Blume–Emery–Griffiths model on the garnet lattice, with J₁, J₂, K₁ and D

The infinite garnet lattice has sites (0,2,−3), (−1,0,−2), (3,0,−2), (0,−2,−1), (2,−3,0), (−2,−1,0), (2,1,0), (−2,3,0), (0,2,1), (−3,0,2), (1,0,2), (0,−2,3), repeated with periods (4,4,4), (4,−4,4) and (−4,4,4), with metric R² = x² + y² + z². Each site has a spin S = 0 or ±1, and H = Σ J SᵢSⱼ + Σ K Sᵢ²Sⱼ² + Σ D Sᵢ², counting each pair once, with couplings labelled by symmetry class.

class | R² | example | pairs per site
1 | 6 | (2,1,0) to (0,2,1) | 2
2 | 14 | (−2,−1,0) to (0,2,1) | 4

Bound the ground-state energy per site, E₀, for (J₁, J₂, K₁, D) = (3, 1, 1, 1), (4, −1, 1, 6) and (−2, 1, 1, 2).

With spatial averages Q = ⟨S²⟩, C = ⟨SᵢSⱼ⟩ and X = ⟨Sᵢ²Sⱼ²⟩, the energy per site is E = 2J₁C₁ + 4J₂C₂ + 2K₁X₁ + DQ. An inequality that holds in every state of a small cluster can be averaged over all the cluster's symmetry images. That makes it a linear constraint on these moments in any configuration, periodic or not. Below, a, b, c, … are the values on a cluster's sites, in order, and brackets give the classes of their pairs. Each step adds a constraint that the last optimum violates, and minimizes E again. The steps were picked from a wider search, with the final certificate known.

For (3, 1, 1, 1), E = Q + 6C₁ + 4C₂ + 2X₁. Term by term, E ≥ −10 at the moments (Q, C₁, C₂, X₁) = (0, −1, −1, 0).
On the pair a (2,1,0), b (0,2,1) [in class 1], ab + a²b² ≥ 0 in all 3² states, so L₁ = C₁ + X₁ ≥ 0. It was −1 at the last optimum; now linear programming gives E ≥ −8 at (0, −1, −1, 1).
On the sites of L₁, a² + b² − 2a²b² ≥ 0 in all 3² states, so L₂ = Q − X₁ ≥ 0. It was −1; now E ≥ −7 at (1, −1, −1, 1).
On the triangle a (−2,−1,0), b (0,2,1), c (1,0,2) [bc in class 1; ab, ac in 2], b² + c² + ab + ac + bc − b²c² ≥ 0 in all 3³ states, so L₃ = 2Q + C₁ + 2C₂ − X₁ ≥ 0. It was −2; now E ≥ −3 at (1, −1, 0, 1).
On (2,1,0), (0,2,1), (1,0,2) [all pairs in class 1], 2a² + 2b² + 2c² + 3ab + 3ac + 3bc − a²b² − a²c² − b²c² ≥ 0 in all 3³ states, so L₄ = 2Q + 3C₁ − X₁ ≥ 0. It was −2, but (1, −1/2, −1/2, 1/2) still reaches −3.
On the sites of L₁, −a² − b² + a²b² ≥ −1 in all 3² states, so L₅ = 1 − 2Q + X₁ ≥ 0. It was −1/2; now E ≥ −2 at (2/3, −1/3, −1/3, 1/3).
The certificate is E + 2 = (5/2)L₁ + 2L₃ + (1/2)L₄ + 2L₅, in which no term is negative. From above, a search of periodic cells suggests S = −1 where x ≡ 0 mod 4; S = +1 for 2; otherwise S = 0 (12-site cell). Per cell SᵢSⱼ sums to −8 over 24 and −16 over 48 pairs, which matches the optimum, so E₀ = −2.
Relative to the ordering energy (a uniformly random configuration’s energy minus this one’s), 14/9 + 2 = 32/9, the gap went 225%, 169%, 141%, 28%, 28%, 0, and dropping one constraint reopens it to 23% (L₁), 75% (L₃), 28% (L₄) or 28% (L₅). For general couplings the multipliers are (4K₁ + D)/2 on L₁, 2J₂ on L₃, (4J₁ − 4J₂ − 4K₁ − D)/6 on L₄ and (2J₁ + 4J₂ − 2K₁ − 2D)/3 on L₅. Varying J₂ alone, the proof holds for 0 ≤ J₂ ≤ 7/4. Below 0 the structure is beaten by S = −1 where 3x + y ≡ 5, 7 mod 8; S = +1 for 1, 3; otherwise S = 0 (12-site cell), with moments (2/3, −1/3, 1/3, 1/3).

For (4, −1, 1, 6), E = 6Q + 8C₁ − 4C₂ + 2X₁. With L₁ to L₅, E ≥ −4 at (0, 0, 1, 0).
On (−2,−1,0), (0,2,1) [in class 2], the integer N = a−b has ⟨N⟩ = 0 and ⟨N²⟩ = 2Q − 2C₂, so N(N−1) ≥ 0 gives L₆ = Q − C₂ ≥ 0. It was −1; now E ≥ −2/3 at (2/3, −1/3, 2/3, 1/3).
On the sites of L₃, (b+c−2a)(b+c−2a−1) ≥ 0 gives L₇ = 3Q + C₁ − 4C₂ ≥ 0. It was −1; now E ≥ 0 at (0, 0, 0, 0).
The certificate is E = (13/4)L₁ + (5/4)L₄ + L₇ + (1/2)Q. Take S = 0 everywhere. Per cell SᵢSⱼ sums to 0 over 24 and 0 over 48 pairs, which matches the optimum, so E₀ = 0.
Relative to the ordering energy, 44/9, the gap went 82%, 14%, 0, and dropping one constraint reopens it to 17% (L₁), 41% (L₄) or 14% (L₇). As C₁ = (1/4)L₁ + (1/4)L₄ − (1/2)Q, any configuration within ε of E₀ has −ε ≤ C₁ ≤ (1/5)ε.

For (−2, 1, 1, 2), E = 2Q − 4C₁ + 4C₂ + 2X₁. With L₁ to L₇, E ≥ −7 at (1/2, 1, −1, 0).
On the sites of L₁, (a−b)(a−b−1) ≥ 0 gives L₈ = Q − C₁ ≥ 0. It was −1/2; now E ≥ −4 at (1/2, 1/2, −3/4, 0).
The certificate is E + 4 = 2L₃ + 4L₅ + 6L₈. Take S = −1 at (3,0,−2), (2,1,0), (−2,3,0), (0,2,1), (1,0,2), (0,−2,3); otherwise S = +1, with periods (4,4,4), (4,−4,4), (−4,4,4) (12-site cell). Per cell SᵢSⱼ sums to 24 over 24 and −48 over 48 pairs, and the moments are (1, 1, −1, 1), so E₀ = −4.
Relative to the ordering energy, 20/9 + 4 = 56/9, the gap went 48%, 0, and dropping one constraint reopens it to 16% (L₃), 32% (L₅) or 48% (L₈).

The searches whose results were kept took 0.5 s.